Using the spin of an open shell in a 2-RDM bound: 8 electrons in 6 orbitals of NiClH

NiClH, bent to 120°. It lies in the xy plane. Bond lengths in Å: Ni–H 1.52. We keep 8 electrons in 6 localized ROHF/def2-SVP orbitals of the triplet, and freeze the other 38. Filled in the mean field: 1 = d(Ni), 2 = p(Cl), 3 = σ(Ni–H). Half filled: 4 = dyz(Ni), 5 = d′(Ni). Empty: 6 = σ*(Ni–H).

H = Σ h_pq E_pq + ½ Σ (pq|rs)(E_pq E_rs − δ_qr E_ps), where E_pq = a_p†a_q + b_p†b_q, and a and b annihilate up and down electrons. Our bounds are for this finite model, defined by these rounded integrals, with h_pq = h_qp, (pq|rs) = (qp|rs) = (rs|pq) and all others zero. Repulsion integrals under 4 were replaced by their mean field. All energies are in millihartree.
h11 = −4928, h22 = −2517, h33 = −2905, h44 = −4859, h55 = −4765, h66 = −2302, h12 = −46, h13 = 94, h15 = −19, h16 = 257, h23 = 54, h25 = −229, h26 = 125, h35 = −487, h36 = −50, h56 = −163
(11|11) = 1007, (11|22) = 293, (11|33) = 389, (11|44) = 947, (11|55) = 932, (11|66) = 357, (22|22) = 492, (22|33) = 191, (22|44) = 293, (22|55) = 285, (22|66) = 242, (33|33) = 526, (33|44) = 376, (33|55) = 390, (33|66) = 335, (44|44) = 1032, (44|55) = 910, (44|66) = 355, (55|55) = 966, (55|66) = 354, (66|66) = 297
(12|12) = 4, (13|13) = 7, (14|14) = 36, (15|15) = 27, (16|16) = 12, (25|25) = 7, (26|26) = 20, (35|35) = 27, (36|36) = 71, (45|45) = 43, (46|46) = 5, (56|56) = 11
(11|13) = −19, (11|15) = 7, (11|16) = −77, (11|23) = −7, (11|25) = 52, (11|26) = −33, (11|35) = 113, (11|36) = 33, (11|56) = 45, (22|12) = 12, (22|16) = −7, (22|25) = −15, (22|26) = 49, (22|35) = 19, (22|36) = 15, (33|12) = −4, (33|13) = −13, (33|16) = −14, (33|23) = 7, (33|25) = 16, (33|26) = −25, (33|36) = −106, (33|56) = 20, (44|13) = −16, (44|15) = 6, (44|16) = −71, (44|23) = −7, (44|25) = 53, (44|26) = −33, (44|35) = 108, (44|36) = 38, (44|56) = 43, (55|13) = −16, (55|15) = 6, (55|16) = −69, (55|23) = −5, (55|25) = 54, (55|26) = −32, (55|35) = 120, (55|36) = 31, (55|56) = 49, (66|13) = −5, (66|16) = −8, (66|25) = 9, (66|26) = −13, (66|35) = 10, (66|36) = −31, (66|56) = 11
(13|15) = 5, (13|16) = 5, (14|46) = −4, (16|25) = −5, (16|35) = −11, (16|56) = −5, (23|36) = −7, (24|45) = 5, (25|26) = −7, (25|35) = 7, (34|45) = 6, (35|36) = 16, (35|56) = 10, (36|56) = −8

How cheaply can we narrow the window on the energy E of the lowest triplet, and how much comes from its spin alone? The variational 2-RDM (two-electron reduced density matrix) lower bound, or bootstrap, is a semidefinite program. Its unknowns are the one- and two-body moments (expectation values), and it minimizes ⟨H⟩ under conditions that the true state meets. The moments that it finds, the minimizer, need not be those of any state. They can be taken real, and averaged over spin rotations and the changes of orbitals' signs that leave H unchanged. For an open shell, averaging over rotations makes the program smaller but the bound weaker. We start with the sum rules ⟨N⟩ = 8, ⟨E_pq N⟩ = 8⟨E_pq⟩ and ⟨S²⟩ = 2, and with ⟨O†O⟩ ≥ 0 for every O that removes two electrons (the P condition), adds two (Q) or moves one (G). Our plan from the start is to take the state with Sz = S in place of the average over rotations. In the first step we compare that with some cheap conditions, and then we set a target for the gap. At each later step we try further conditions, going on to larger ones, up to a limit, if none gains much. We shortlist them by their results, and from that list keep the cheapest that meets the target, or else the cheapest that gains at least half as much as the best.

For orbital 1, say, α1 = a1†a1, β1 = b1†b1, α1′ = 1 − α1, n1 = E11, m1 = 2 − n1, q1 = n1 − 1, S1 is its spin, and z1 and s1 project on zero and single occupation. A configuration lists the number of electrons in each orbital. The upper bound comes from a trial state, here the lowest triplet eigenvector, at −17621.267. Its main configurations, with their weights rounded down, are 222110 98.6%, 220112 0.68%, 221111 0.24%, 121121 0.17%, 112121 0.03%, 202112 0.03%. Numbers are computed in floating point unless they are called proved. Proved bounds are rounded outwards. Unproved energies and gains can be off by 1 in their last digit, as we round them so that they add up. Working uses the printed numbers, an expectation value given without working uses the unrounded moments, and a 0 may be a small number rounded.

Step 1. P, Q and G give −17623.239, which leaves a gap of 1.972. We show a few of the moments, rounded, in units of 10⁻⁴. We mostly pick ones that differ a lot from the trial state's, or that a test below depends on.
moment | meaning | trial state | minimizer
m1 | holes in d(Ni) | 26 | 123
z3 | σ(Ni–H) empty | 72 | 91
S3·S4 | spin correlation of σ(Ni–H) and dyz(Ni) | 3 | 49
S3·S5 | spin correlation of σ(Ni–H) and d′(Ni) | −18 | −47
S4·S6 | spin correlation of dyz(Ni) and σ*(Ni–H) | 4 | 18
E53 | an electron from σ(Ni–H) to d′(Ni) | 172 | 305
E61 | an electron from d(Ni) to σ*(Ni–H) | 170 | 327
Against the trial state, the minimizer changes the terms of H that move no electrons by +3.40. Among the others, it saves most on moving an electron from σ(Ni–H) to d′(Ni) (−0.80), then an electron from d(Ni) to σ*(Ni–H) (−0.74), then an electron from σ(Ni–H) to σ*(Ni–H) (−0.73).

In this step we search separately for inequalities that involve the total spin, and reserve up to two numbered tests for them, even if other kinds of test promise more. To find the other numbered tests, we scan thousands of simple inequalities at the minimizer, and pick a few that it breaks, favouring short ones with a large estimated gain.

(1) While dyz(Ni) holds one electron, the other orbitals have spin ½ or 3/2, to make 1 in all. Then S4·S = ½(S² + S4² − (S − S4)²) is 1 or −½. So S4·S ≤ s4.
⟨S4·S⟩ = ⟨¾ s4 + S1·S4 + S2·S4 + S3·S4 + S4·S5 + S4·S6⟩ = ¾(9957) + 4 + 1 + 49 + 2465 + 18 ≈ 10005
⟨s4 − S4·S⟩ = 9957 − 10005 = −48, which is impossible. The trial state gives 2.2.

(2) Let T = S3 + S5, the spin of σ(Ni–H) and d′(Ni), and R = S − T. They must couple to spin 1, so T·S = ½(S² + T² − R²) is 0 if T² = 0, and otherwise has these ranges: T² = ¾, −½ to 1; T² = 2, −1 to 2. So 4 T² − 3 T·S ≥ 0.
⟨T²⟩ = ⟨¾ s3 + ¾ s5 + 2 S3·S5⟩ = ¾(60) + ¾(9896) + 2(−47) = 7373
⟨T·R⟩ = ⟨S1·S3 + S2·S3 + S3·S4 + S3·S6 + S1·S5 + S2·S5 + S4·S5 + S5·S6⟩ = 11 + (−1) + 49 + 4 + 3 + (−5) + 2465 + (−4) = 2522
With T·S = T² + T·R, ⟨4 T² − 3 T·S⟩ = ⟨T² − 3 T·R⟩ = 7373 − 3(2522) = −193, which is impossible. The trial state gives 4.4.

(3) The spin of dyz(Ni) can couple to σ(Ni–H) only while that holds one electron, and S3·S4 is −¾ in a singlet and ¼ in a triplet. So S3·S4 ≤ ¼ s3.
⟨¼ s3 − S3·S4⟩ = ¼(60) − 49 = −34, which is impossible. The trial state gives 8.7.

Erdahl's T2 condition is ⟨O†O + OO†⟩ ≥ 0 for any sum O of products of a creator followed by two annihilators. The three-body terms cancel. Braces limit O to some orbitals. Three sets in braces give the orbitals for each of O's three factors. Doublet or quartet limits O to that spin. We can ask that a few orbitals have a positive reduced density matrix, with only the electron numbers and spins that the other orbitals can complete. Its higher moments are new unknowns, shared with any other condition on those orbitals. Three-positivity is ⟨O†O⟩ ≥ 0 for every O with terms of degree one and three, with the three-body moments as new unknowns.
A condition's cost is its number of Lagrange multipliers: one for an equation or inequality, and r(r + 1)/2 for each spin block with r rows, which makes 2034 for P, Q and G. Its least eigenvalue is that of its matrix at the current minimizer, in the moments' units, with a row for each distinct product of operators. Its gain is the rise in the bound when we add it and solve again. A density matrix has a row for each allowed state. Higher moments are chosen to make the least eigenvalue as large as possible, even where kept conditions share them.
Instead of averaging over rotations, we can take the member |ψ⟩ of the multiplet with Sz = S. Its up and down moments are then separate unknowns, the sum rules say that N↑ − 5, N↓ − 3 and S₊ = Σ a_p†b_p annihilate it, and each block has one change in Sz instead of one spin.
To search for good orbitals for a type of condition, we estimate the gains of many choices, solve with up to three of the most promising, and list the best. Other candidates may just take the orbitals of a numbered test. In all we solve with 15 conditions, and list 10.
condition | cost | least eigenvalue | gain
(1) alone | 1 | – | 0.076
(2) alone | 1 | – | 0.131
density matrix of {3,4} | 14 | −17 | 0.070
(2) for every choice of orbitals | 15 | – | 0.196
(3) for every choice of orbitals | 30 | – | 0.083
quartet T2 on {1,3,5,6} | 300 | −28 | 0.505
density matrix of {1,3,5,6} | 426 | −2.5 | 1.242
T2 on {3,4,6}†{3,6}{1,5,6} | 681 | −64 | 0.689
three-positivity on {1,4,6} | 1094 | −36 | 0.193
P, Q and G for Sz = S | 5772 | – | 1.790
Taking Sz = S gains most in this table, but we put a low cap on the others' cost. Adding all of T1 instead, as defined below, would gain 1.067 at a cost of 2695. As planned, we take Sz = S from now on, and the gap falls to 0.182. We set a target of 0.02.

Step 2. The unit is now 10⁻⁵.
moment | meaning | trial state | minimizer
m1 | holes in d(Ni) | 261 | 441
m1n6 | holes in d(Ni) times electrons in σ*(Ni–H) | 272 | 509
α1 − β1 | spin density of d(Ni) | 44 | 194
α5 − β5 | spin density of d′(Ni) | 99420 | 99323
E61² | a pair from d(Ni) to σ*(Ni–H) | −1493 | −2545

Spin-resolved P, Q and G count only the part of O|ψ⟩ whose spin equals its Sz = M ≥ 0. With O′ = [S₊, O] and O″ = [S₊, O′], its squared norm is ⟨O†O⟩ − ⟨O′†O′⟩/(2M + 2) + ⟨O″†O″⟩/(2(2M + 2)(2M + 3)).
(4) O = 2 b1†b6† − b1†b5† leads to M = 0, and has O′ = −b1†a5† − a1†b5† + 2 b1†a6† + 2 a1†b6† and O″ = −2 a1†a5† + 4 a1†a6†.
⟨O†O⟩ = ⟨5 β1′ − β1′β5 − 4 β1′β6 + 4 b6†b5β1′⟩ = 5(317) − 264 − 4(262) + 4(−28) = 161
⟨O′†O′⟩ = ⟨5 α1′ + 5 β1′ − β1′α5 − α1′β5 − 2 a1†b5†b1a5 − 4 β1′α6 − 4 α1′β6 − 8 a1†b6†b1a6 + 4 a6†b1†b5a1 + 4 a6†a5β1′ + 4 b6†b5α1′ + 4 a1†b6†b1a5⟩ = 5(124) + 5(317) − 303 − 100 − 2(−1) − 4(105) − 4(18) − 8(105) + 4(−2) + 4(19) + 4(−7) + 4(−10) = 472
⟨O″†O″⟩ = ⟨20 α1′ − 4 α1′α5 − 16 α1′α6 + 16 a6†a5α1′⟩ = 20(124) − 4(124) − 16(124) + 16(0) = 0
So the part with that spin has a squared norm proportional to 12⟨O†O⟩ − 6⟨O′†O′⟩ + ⟨O″†O″⟩ = 12(161) − 6(472) + 0 = −900, which is impossible. The trial state gives 276. Mixing in 900/1176 ≈ 77% of the trial state would repair it, so alone it can close at most that much of the gap.

(5) X = α5 + β6 − β1′ − α2′ − α3′ takes integer values, so X(X − 1) ≥ 0.
⟨½X(X − 1)⟩ = ⟨β1′ + α2′ + α3′ + β1′α2′ + β1′α3′ − β1′α5 − β1′β6 + α2′α3′ − α2′α5 − α2′β6 − α3′α5 − α3′β6 + α5β6⟩ = 317 + 43 + 853 + 8 + 46 − 303 − 262 + 0 − 43 − 36 − 853 − 696 + 871 = −55, which is impossible. The trial state gives 4.6.

T1 is like T2, but for products of three annihilators. T2′ extends T2 by letting each of its two squares add its own single annihilators, on any of the same orbitals, to O.
We solve with 15 conditions, and list 10.
condition | cost | least eigenvalue | gain
(4) alone | 1 | – | 0.001
(5) alone | 1 | – | 0.016
T2′ on {6}†{1}{6} | 58 | −36 | 0.008
density matrix of {1,3,6} | 116 | – | 0.042
T1 on {3,6}{1,2,3}{1,2,6} | 526 | −39 | 0.066
T1 on {1,2,3,6} | 620 | −40 | 0.071
T2 on {1,3,6}†{3}{1,5,6} | 846 | −58 | 0.025
spin-resolved P | 906 | 0 | 0.000
spin-resolved Q | 906 | −26 | 0.014
spin-resolved G | 3960 | −16 | 0.029
We keep the density matrix of {1,3,6}, and the gap falls to 0.140.

Step 3. The unit is now 10⁻⁶.
moment | meaning | trial state | minimizer
m1 | holes in d(Ni) | 2610 | 3785
s4 | dyz(Ni) singly occupied | 1000000 | 999446
m1m2 | holes in d(Ni) times holes in p(Cl) | 342 | 1318
α1 − β1 | spin density of d(Ni) | 443 | 1423
α4 − β4 | spin density of dyz(Ni) | 999776 | 999040

(6) X = β1′ + α4 + α6 − β6 − 1 takes integer values, so X(X − 1) ≥ 0.
⟨½X(X − 1)⟩ = ⟨1 − β1′ − α4 − α6 + 2 β6 + β1′α4 + β1′α6 − β1′β6 + α4α6 − α4β6 − α6β6⟩ = 1000000 − 2604 − 999797 − 12107 + 2(9095) + 2417 + 799 − 2002 + 11904 − 9094 − 7823 = −117, which is impossible. The trial state gives 37.

(7) An orbital that is empty or doubly occupied acts as a spin ½ (Anderson's pseudospin), which adding a pair flips. W = ¼[(n1 − 1)(n2 − 1) + (E12² + E21²)] is a product of the pseudospins of d(Ni) and p(Cl). It is ¼ or −¾ if neither is singly occupied, and otherwise 0. So W ≤ ¼(1 − s1).
⟨¼(1 − s1) − W⟩ = ⟨¼ α2′ + ¼ β2′ + ½ α1′β1′ − ¼ α1′α2′ − ¼ β1′α2′ − ¼ α1′β2′ − ¼ β1′β2′ − a2†b2†b1a1⟩ = ¼(437) + ¼(1169) + ½(158) − ¼(0) − ¼(212) − ¼(246) − ¼(860) − 222 = −71, which is impossible. The trial state gives 112.

A triangle inequality says that the probabilities of an occupation pattern on three spin orbitals and of its opposite have a nonnegative sum.
We solve with 18 conditions, and list 12. From a long list like this one we also drop some at random, but never the best of all.
condition | cost | least eigenvalue | gain
density matrix of {1,2} | 21 | – | 0.010
(7) for every choice of orbitals | 30 | – | 0.005
density matrix of {1,4,6} | 116 | – | 0.009
density matrix of {1,2,3} | 116 | – | 0.029
density matrices of {1,2,3} and {1,2,5} | 232 | – | 0.036
density matrices of all pairs | 315 | – | 0.011
T1 on {1,2,3,6} | 620 | −252 | 0.039
T2′ on {1,2}†{1,2}{1,2,5} | 854 | −182 | 0.005
all triangle inequalities | 880 | −16 | 0.000
spin-resolved P | 906 | 32 | 0.000
spin-resolved Q | 906 | −188 | 0.008
spin-resolved G | 3960 | −92 | 0.017
We keep the density matrix of {1,2,3}, and the gap falls to 0.111.

Step 4. The unit is now 10⁻⁵.
moment | meaning | trial state | minimizer
m1 | holes in d(Ni) | 261 | 345
z3 | σ(Ni–H) empty | 717 | 720
m2n6 | holes in p(Cl) times electrons in σ*(Ni–H) | 181 | 247
α1 − β1 | spin density of d(Ni) | 44 | 118
α4 − β4 | spin density of dyz(Ni) | 99978 | 99922
Against the trial state, the minimizer changes the terms of H that move no electrons by +0.205. Among the others, it saves most on moving an electron from d(Ni) to σ*(Ni–H) (−0.078), then a pair from d(Ni) to σ*(Ni–H) (−0.077), then two electrons from d(Ni) and d′(Ni) to σ*(Ni–H) (−0.033).

(8) X = β5 + α6 − β2′ − β3′ takes integer values, so X(X − 1) ≥ 0.
⟨½X(X − 1)⟩ = ⟨β2′ + β3′ + β2′β3′ − β2′β5 − β2′α6 − β3′β5 − β3′α6 + β5α6⟩ = 118 + 1069 + 18 − 75 − 84 − 372 − 959 + 270 = −15, which is impossible. The trial state gives 3.7. So alone it can close at most 15/18.7 ≈ 80% of the gap.

(9) This tests the amplitude for moving an electron from σ(Ni–H) to d′(Ni) with the T2 operators u = a3†b3b5 and v = a5†b3b5, writing (u,v) for ⟨u†v + vu†⟩.
(u,u) = ⟨α3′β3β5 + α3β3′β5′⟩ = ⟨β3′ − α3′β3′ + α3′β5 − β3′β5⟩ = 1069 − 720 + 40 − 372 = 17
(v,v) = ⟨β3α5′β5 + β3′α5β5′⟩ = ⟨β5 + β3′α5 − β3′β5 − α5β5⟩ = 454 + 931 − 372 − 342 = 671
(u,v) = ⟨a5†a3β3′ − a5†a3β5⟩ = 87 − (−54) = 141
For O = 5u − v, (O,O) = 25(17) + 671 − 10(141) = −314, which is impossible. The trial state gives 186.

We solve with 25 conditions, and list 12.
condition | cost | least eigenvalue | gain
(8) alone | 1 | – | 0.002
(9) for every choice of orbitals | 30 | – | 0.001
density matrix of {1,4,6} | 116 | – | 0.005
density matrices of {1,3,5}, {1,4,6}, {2,3,5} and {3,5,6} | 464 | – | 0.019
T1 on {1,2,3,6} | 620 | −16 | 0.021
T2 on {1,3,6}†{6}{2,3,5} | 846 | −20 | 0.006
spin-resolved P | 906 | 0 | 0.000
spin-resolved Q | 906 | −22 | 0.005
T2 on {1,3}†{5,6}{1,2,3,6} | 2190 | −19 | 0.008
T1 on {1,2,3,5,6} | 2660 | −35 | 0.079
spin-resolved G | 3960 | −9.8 | 0.013
T2 on {1,3,5}†{2,3,5,6}{2,3,5,6} | 4764 | −25 | 0.023
We keep T1 on {1,2,3,5,6}, and the gap falls to 0.032.

Step 5. The unit is now 10⁻⁶.
moment | meaning | trial state | minimizer
s4 | dyz(Ni) singly occupied | 1000000 | 999872
q4q5 | excess electrons in dyz(Ni) times excess electrons in d′(Ni) | 0 | −62
α1 − β1 | spin density of d(Ni) | 443 | 731
α4 − β4 | spin density of dyz(Ni) | 999776 | 999553
E61 | an electron from d(Ni) to σ*(Ni–H) | 16991 | 17497

(10) X = α4 + β4 + β5 − 1 takes integer values, so X(X − 1) ≥ 0.
⟨½X(X − 1)⟩ = ⟨1 − α4 − β4 − β5 + α4β4 + α4β5 + β4β5⟩ = 1000000 − 999840 − 287 − 4219 + 128 + 4094 + 91 = −33, which is impossible. The trial state gives 0.

We solve with 19 conditions, and list 12.
condition | cost | least eigenvalue | gain
(10) alone | 1 | – | 0.000
density matrix of {4,5} | 21 | – | 0.000
density matrix of {1,4,6} | 116 | – | 0.002
T1 on {2,3,4,5} | 620 | −51 | 0.001
spin-resolved Q | 906 | −61 | 0.002
spin-resolved P | 906 | 0 | 0.000
T2 on {4}†{1,2,3,6}{2,3,5,6} | 1232 | −101 | 0.012
T2 on {2,3,6}†{4}{1,3,5,6} | 1488 | −109 | 0.007
T2′ on {4}†{1,2,3,6}{2,3,5,6} | 2180 | −101 | 0.012
spin-resolved G | 3960 | −34 | 0.007
T2 on {1,3,5}†{2,3,5,6}{2,3,5,6} | 4764 | −43 | 0.003
all of T1 | 8610 | −99 | 0.006
We keep T2 on {4}†{1,2,3,6}{2,3,5,6}, and the gap falls to 0.020.

That meets the target, to these digits. All three spin-resolved conditions, in place of our additions, would leave 0.146. Leaving out each addition in turn would lose 0.003, 0.003, 0.081 and 0.012. For comparison, P, Q and G for Sz = S would leave 0.032 with all of T1 at a cost of 8610, or 0.000 with all of T2′ at a cost of 109632.

For the conditions that we kept, the Lagrange multipliers write H as a constant plus terms with nonnegative expectation values (a sum-of-squares certificate, too long to print). Rounding them and the trial state, checking in exact arithmetic and rounding the result outwards proves −17621.287 ≤ E ≤ −17621.266. Strictly, that window is slightly wider than the target.
Evaluating the certificate in the trial state shows where the remaining gap is, rounded so as to add up: 0.001 in Q, 0.010 in G, 0.002 in the density matrix of {1,3,6}, 0.005 in T1 on {1,2,3,5,6} and 0.002 in T2 on {4}†{1,2,3,6}{2,3,5,6}. The other conditions have under 0.001 each.